Diamagnetism and the Landau bound combined

(a) A particle in the plane has H = Π² + V, where Π = p − A and ħ = 2m = 1. The field curl A is B = 6r, and V = r²/2 − 4r. Enclose its lowest energy E₀ over all angular momenta.
(b) As in (a), with V = 2r² − 4r.
(c) As in (a), with V = 3r² − 4r.

Bounds are rounded outwards (lower ones down, upper ones up). Gaps and percentages come from the rounded numbers as printed.

(a) As [Π₁, Π₂] = iB, Π² − B is a square. By the diamagnetic inequality also Π² ≥ div W − W² for any radial field W, with div W = W′ + W/r. Mixing them in shares θ and 1 − θ gives H ≥ U = V + θB + (1 − θ)(div W − W²).

θ = 1 has U = r²/2 + 2r, and so E₀ ≥ 0.

θ = 0 with W = 0 has
  U = r²/2 − 4r
  U + 8 = r²/2 − 4r + 8 = (1/2)(r − 4)² ≥ 0
so E₀ ≥ −8.

θ = 3/4 with W = 4r/3 + 1/3 has
  U = r²/2 − 4r + (3/4)·6r + (1/4)(−16r²/9 − 8r/9 + 23/9 + 1/(3r)) = r²/18 + 5r/18 + 23/36 + 1/(12r)
  r(U − 23/24) = r³/18 + 5r²/18 − 23r/72 + 1/12 = (r − 1/2)²(r/18 + 1/3) ≥ 0
so E₀ ≥ 23/24 > 0.95.

Upper bound. Take A azimuthal, of size 2r². Radial states see the potential 4r⁴ + r²/2 − 4r. The state ψ = e^(−a²r²/2) has ⟨rⁿ⁺²⟩/⟨rⁿ⟩ = (n + 2)/(2a²) and ⟨r⟩ = √π/(2a), and kinetic energy a². So ⟨H⟩ = a² + 8/a⁴ + 1/(2a²) − 2√π/a, which has a minimum near a = 1.50, and a = 3/2 gives E₀ ≤ 9/4 + 128/81 + 2/9 − 4√π/3 = 1313/324 − 4√π/3 < 1.69.

So 0.95 ≤ E₀ ≤ 1.69, a gap of 19% of ⟨Π²⟩ (3.81). Numerically (uncertified) E₀ ≈ 1.549. On the same scale the lower bounds 0.00, −8.00 and 0.95 miss it by 41%, 251% and 16%, and the upper by 3.7%.

(b) θ = 1 has U = 2r² + 2r, and so E₀ ≥ 0.

θ = 0 with W = r/2 has
  U = 2r² − 4r + (1 − r²/4) = 7r²/4 − 4r + 1
  U + 9/7 = 7r²/4 − 4r + 16/7 = (7/4)(r − 8/7)² ≥ 0
so E₀ ≥ −9/7 > −1.29.

θ = 2/3 with W = 12r/5 has
  U = 2r² − 4r + (2/3)·6r + (1/3)(24/5 − 144r²/25) = 2r²/25 + 8/5
  U − 8/5 = 2r²/25 ≥ 0
so E₀ ≥ 8/5 = 1.6.

Upper bound. Take A azimuthal, of size 2r². Radial states see the potential 4r⁴ + 2r² − 4r. The state ψ = e^(−a²r²/2) has ⟨rⁿ⁺²⟩/⟨rⁿ⟩ = (n + 2)/(2a²) and ⟨r⟩ = √π/(2a), and kinetic energy a². So ⟨H⟩ = a² + 8/a⁴ + 2/a² − 2√π/a, which has a minimum near a = 1.56, and a = 14/9 gives E₀ ≤ 196/81 + 6561/4802 + 81/98 − 9√π/7 < 2.34.

So 1.60 ≤ E₀ ≤ 2.34, a gap of 20% of ⟨Π²⟩ (3.74). Numerically (uncertified) E₀ ≈ 2.231. On the same scale the lower bounds 0.00, −1.29 and 1.60 miss it by 60%, 94% and 17%, and the upper by 2.9%.

(c) θ = 1 has U = 3r² + 2r, and so E₀ ≥ 0.

θ = 0 with W = r has
  U = 3r² − 4r + (2 − r²) = 2r² − 4r + 2
  U = 2(r − 1)² ≥ 0
so E₀ ≥ 0.

θ = 2/3 with W = 3r has
  U = 3r² − 4r + (2/3)·6r + (1/3)(6 − 9r²) = 2
so E₀ ≥ 2.

Upper bound. Take A azimuthal, of size 2r². Radial states see the potential 4r⁴ + 3r² − 4r. The state ψ = e^(−a²r²/2) has ⟨rⁿ⁺²⟩/⟨rⁿ⟩ = (n + 2)/(2a²) and ⟨r⟩ = √π/(2a), and kinetic energy a². So ⟨H⟩ = a² + 8/a⁴ + 3/a² − 2√π/a, which has a minimum near a = 1.59, and a = 5/3 gives E₀ ≤ 25/9 + 648/625 + 27/25 − 6√π/5 < 2.77.

So 2.00 ≤ E₀ ≤ 2.77, a gap of 21% of ⟨Π²⟩ (3.73). Numerically (uncertified) E₀ ≈ 2.652. On the same scale the lower bounds 0.00, 0.00 and 2.00 miss it by 71%, 71% and 17%, and the upper by 3.2%.